Closed-walk bounds for the Γ-matrix Kitaev model on a 1/3-depleted triangular lattice, K = (3, 3, 2)

Spins 3/2, each with five anticommuting Hermitian matrices Γ that square to 1, sit on an infinite triangular lattice with 1/3 of its sites removed. Its 2D cell has four sites (A1, A2, B, C), and B(−1,0) is B shifted by (−1,0) cells. Each cell's seven bonds form three symmetry classes:
class 1, K₁ = 3: A1–B, A1–B(−1,0), A2–B, A2–B(−1,0) (making one-dimensional strands)
class 2, K₂ = 3: A1–C(0,−1), A2–C (making three-site paths)
class 3, K₃ = 2: A1–A2 (making dimers)
A site uses a different Γ for each of its bonds in H = Σ K ΓᵢΓⱼ. Bound the ground-state energy per site, e, without assuming a flux sector.

Bounds are rounded outwards (lower ones down, upper ones up). Gaps come from the printed bounds.

Kitaev's mapping turns H into free Majorana fermions with conserved bond signs uᵢⱼ = −uⱼᵢ = ±1. For the best signs, e = −⟨|ε|⟩/2, averaged over the eigenvalues ε of Mᵢⱼ = iKuᵢⱼ. Row sums show |ε| ≤ 12. The moments μₙ = ⟨εⁿ⟩ count closed walks, and odd loops cancel against their reverses. Let w₁ be the mean product of iu around these loops, from −1 (π flux) to 1:
w₁: A1–B–A2–B(−1,0), one square a cell
With ΣK² = 31 at A1, 36 at B and 18 at C,
  μ₂ = 29
  μ₄ = 1520 + 162w₁
  μ₆ = 94640 + 22842w₁
  μ₈ = 6375908 + 2416716w₁ + 78732v
where −1 ≤ v ≤ 1 averages the two further loops a cell that 8 steps can trace.

Cauchy–Schwarz gives e ≥ −√μ₂/2 ≥ −2.6926. An even polynomial that touches t = |ε| from above at 3 and 15/2 uses more:
  1075275 + 179091t² − 2448t⁴ + 16t⁶ − 833490t = (t − 3)²(2t − 15)²(531 + 84t + 4t²) ≥ 0.
Averaging gives 833490⟨|ε|⟩ ≤ 4062194 − 31104w₁, which is at most 4093298, at w₁ = −1. So e ≥ −2046649/833490 > −2.4556.

For a trial sector, take u = 1 along each bond as listed, but −1 on A1–B(−1,0), repeated in every cell. Then w₁ = −1, and this sector has μ₄ = 1358 and μ₆ = 71798. Hölder's inequality gives e ≤ −√(μ₂³/μ₄)/2 ≤ −2.1189, and polynomials under |ε| of degree 8, 12, 16 and 60 give −2.2971, −2.3778, −2.3925 and −2.4117. An uncertified band sum is −2.4130.

Any even polynomial above |ε| on [0, 12] bounds e from below once every loop is given its worst flux. A linear program picks one of each degree, and Sturm's theorem checks it. The last two columns describe the uncertified optimum, and like the gap they use the loop relations.
degree | loop types | e ≥ | with loop relations | relative gap to −2.4117 | touches at t | w₁
2 | 0 | −2.6926 | −2.6926 | 12% | 5.4 | –
4 | 1 | −2.6078 | −2.6078 | 8.1% | 5.0, 12.0 | −1
6 | 1 | −2.4549 | −2.4549 | 1.8% | 2.9, 7.4 | −1
8 | 3 | −2.4546 | −2.4472 | 1.5% | 2.8, 7.3, 12.0 | −1
10 | 7 | −2.4312 | −2.4312 | 0.81% | 2.4, 6.3, 7.8 | −1
12 | 20 | −2.4312 | −2.4299 | 0.75% | 2.4, 6.1, 7.8, 12.0 | −1
14 | 55 | −2.4312 | −2.4241 | 0.51% | 2.1, 4.5, 7.0, 8.2 | −0.99
16 | 171 | −2.4312 | −2.4229 | 0.46% | 2.0, 4.0, 6.8, 8.1, 12.0 | −1.00
The 6562 loop relations at degree 16 are among the linear inequalities that follow when two loops' signs fix that of a third.

The best lower bound is the table's entry for degree 16 with loop relations, from a separate polynomial that isn't printed. So −2.4229 ≤ e ≤ −2.4117. At degree 16 with the loop relations, w₁ ≥ −0.74 would force e ≥ −2.4115, so over 87% of those squares have π flux.